Josephson array at offset charge 2/5 on the breathing pyrochlore lattice: moment bootstrap

On the infinite breathing pyrochlore lattice (up and down tetrahedra share corners), each site has a phase θ and an integer charge n = −i∂/∂θ. A site has 3 up bonds and 3 down bonds. With ν = n − 2/5 and θ_ij = θ_i − θ_j,
H = ½ Σ ν_i² − (1/8) Σ_up cos θ_ij − (1/16) Σ_down cos θ_ij.
Bound the ground-state energy per site, e.

Bounds and proved ranges are rounded outwards (lower ends down, upper ends up). Gaps come from the rounded bounds.

A first lower bound is an uncertainty relation. Let C + iS = (1/8) Σ_up exp i(θ − θ_j) + (1/16) Σ_down exp i(θ − θ_j) around a site, so that C² + S² ≤ 81/256. For A = ν − i(2/3)S, A†A ≥ 0 reads ν² ≥ (2/3)C − (4/9)S². A site's energy is at least ½ν² − ½C ≥ (2/9)C² − (1/6)C − 9/128, so e ≥ −13/128. Using instead ν² ≥ 0.16 and C ≤ 9/16 gives −0.20125.

Trial states give the upper bounds 0.0303 from a mean-field product with ⟨n⟩ = 0.34 and |⟨exp iθ⟩| = 0.61; 0.0242 from a product of clusters of 4 sites.

The bootstrap works with the moments of a large periodic lattice's ground state, which stays a ground state when averaged over the space group, complex conjugation and the global phase. Let 1 be a neighbour of site 0 across an up bond and 2 be a neighbour across a down bond, with a prime for another such neighbour, and average over the choices. Products are Weyl-ordered. Then
e = ½⟨ν²⟩ − (3/16)⟨cos(θ₀ − θ₁)⟩ − (3/32)⟨cos(θ₀ − θ₂)⟩.
Minimizing this under constraints that the ground state obeys gives a lower bound. For any operators O, the matrix ⟨O†O′⟩ is positive (positivity), and ⟨[H, O]⟩ = 0 (stationarity). As no O can lower the energy, the matrix G(O, O′) = ½⟨O†[H, O′] + O′†[H, O]⟩ is positive too (stability). For example,
⟨[H, ν₀ exp i(θ₀ − θ₁)]⟩ = −1/16 − (1/8)⟨cos(θ₁ − θ₁′)⟩ − (3/32)⟨cos(θ₁ − θ₂)⟩ − ⟨ν₀ν₁ cos(θ₀ − θ₁)⟩ + ⟨ν₀² cos(θ₀ − θ₁)⟩ + (1/16)⟨cos(2θ₀ − 2θ₁)⟩ + (1/8)⟨cos(2θ₀ − θ₁ − θ₁′)⟩ + (3/32)⟨cos(2θ₀ − θ₁ − θ₂)⟩ = 0
⟨[H, ν₀ exp i(θ₀ − θ₂)]⟩ = −1/32 − (3/16)⟨cos(θ₁ − θ₂)⟩ − (1/16)⟨cos(θ₂ − θ₂′)⟩ − ⟨ν₀ν₂ cos(θ₀ − θ₂)⟩ + ⟨ν₀² cos(θ₀ − θ₂)⟩ + (1/32)⟨cos(2θ₀ − 2θ₂)⟩ + (3/16)⟨cos(2θ₀ − θ₁ − θ₂)⟩ + (1/16)⟨cos(2θ₀ − θ₂ − θ₂′)⟩ = 0
G(exp(iθ), exp(iθ)) = 1/2 + ⟨ν⟩
G(exp(−iθ), exp(−iθ)) = 1/2 − ⟨ν⟩
G(exp i(θ₀ − θ₁), exp i(θ₀ − θ₁)) = 1

The first rung is positivity for the operators 1, ν₀, and ν_j and exp ±iθ_0j for the 6 neighbours j of site 0. Later rungs add stationarity and stability, which grow with the moments in use, and these groups of operators (not counting any that the first rung has):
phases (25 operators): exp iθ within two steps
far (66 operators): ν and exp iθ_ij on bonds with an end within one step
two-step (66 operators): exp iθ_ik for two-step paths ijk that contain site 0
doubles (12 operators): exp 2iθ_ij on bonds at site 0
kicks (76 operators): exp iθ_i times 1, ν_i, ν_j or exp iθ_ij, and adjoints, on the same bonds
currents (24 operators): ν_i exp ±iθ_ij there
integers: ⟨O†N(N − 1)O′⟩ is positive for phase factors O, as N = n₀ or n₀ + n_j is a whole number
Each dual certificate is checked in interval arithmetic. Its residual is controlled by a priori bounds from ⟨ν²⟩ ≤ 0.73, which holds because e is at most the energy of n = 0.

Each row keeps the earlier constraints. Where there was a choice, the first column shows the gap that each candidate would leave, and the best was taken. Gaps to 0.0242 are relative to the best trial state's gain over the state n = 0, which is 0.08 − 0.0242 = 0.0558.
gap if added | added | moments | largest matrix | e ≥ | gap | seconds (other candidates excluded)
– | first rung | 24 | 20 | −0.0606 | 152% | 0.01
phases 152%, far 146%, two-step 136%, doubles 132%, kicks 104%, currents 105%, integers 116%, stationarity 152%, stability 152% | kicks | 94 | 38 | −0.0337 | 104% | 0.06
phases 104%, far 104%, two-step 103%, doubles 104%, currents 104%, integers 45%, stationarity 101%, stability 104% | integers | 202 | 38 | −0.0011 | 45% | 0.1
phases 45%, far 45%, two-step 45%, doubles 45%, currents 37%, stationarity 40%, stability 45% | currents | 206 | 44 | 0.0037 | 37% | 0.1
phases 37%, far 31%, two-step 27%, doubles 36%, stationarity 36%, stability 37% | two-step | 1115 | 110 | 0.0089 | 27% | 2
phases 27%, far 27%, doubles 27%, stationarity 27%, stability 27% | stationarity | 1115 | 110 | 0.0093 | 27% | 2
phases 27%, far 26%, doubles 27%, stability 27% | far | 1411 | 164 | 0.0099 | 26% | 5
phases 26%, doubles 25%, stability 26% | doubles | 1517 | 176 | 0.0101 | 25% | 5
phases 25%, stability 25% | phases | 1517 | 176 | 0.0101 | 25% | 5
– | stability | 1669 | 176 | 0.0101 | 25% | 6
The last rung has 95 stationarity equations. Its gap is 90% without integers, 36% without currents, 28% without two-step, 27% without far, 26% without stationarity, 26% without doubles and still 25% without any one of kicks, phases or stability.

Some optimal moments of the first and last rungs follow. They are uncertified, and quantities at an optimum use their unrounded values. Extremizing a moment on the last rung, with the energy held below the best trial state's, proves a range for it. A dash marks a first-rung moment that isn't in e, or a range that wasn't calculated.
moment | first rung | last rung | proved range
⟨ν⟩ | – | −0.07 | −0.25 to 0.15
⟨ν²⟩ | 0.11 | 0.27 | 0.21 to 0.33
⟨cos(θ₀ − θ₁)⟩ | 0.41 | 0.45 | 0.30 to 0.51
⟨cos(θ₀ − θ₂)⟩ | 0.405 | 0.410 | –
⟨ν₀ν₁⟩ | – | −0.035 | –
⟨cos(2θ₀ − 2θ₁)⟩ | – | 0.026 | –
The mean charge ⟨n⟩ = ⟨ν⟩ + 2/5 is strictly between 0 and 1, which excludes a Mott insulator of integer filling. In all, 0.0101 ≤ e ≤ 0.0242.

With kicks, integers, currents, two-step and stationarity added, at other Josephson couplings:
factor | e ≥ | trial state's e | ⟨ν⟩
1/4 | 0.07894 | 0.07909 | −0.401 to −0.388
1/2 | 0.0651 | 0.0713 | −0.36 to 0.01
2 | −0.136 | −0.108 | −0.27 to 0.24
4 | −0.488 | −0.458 | −0.25 to 0.25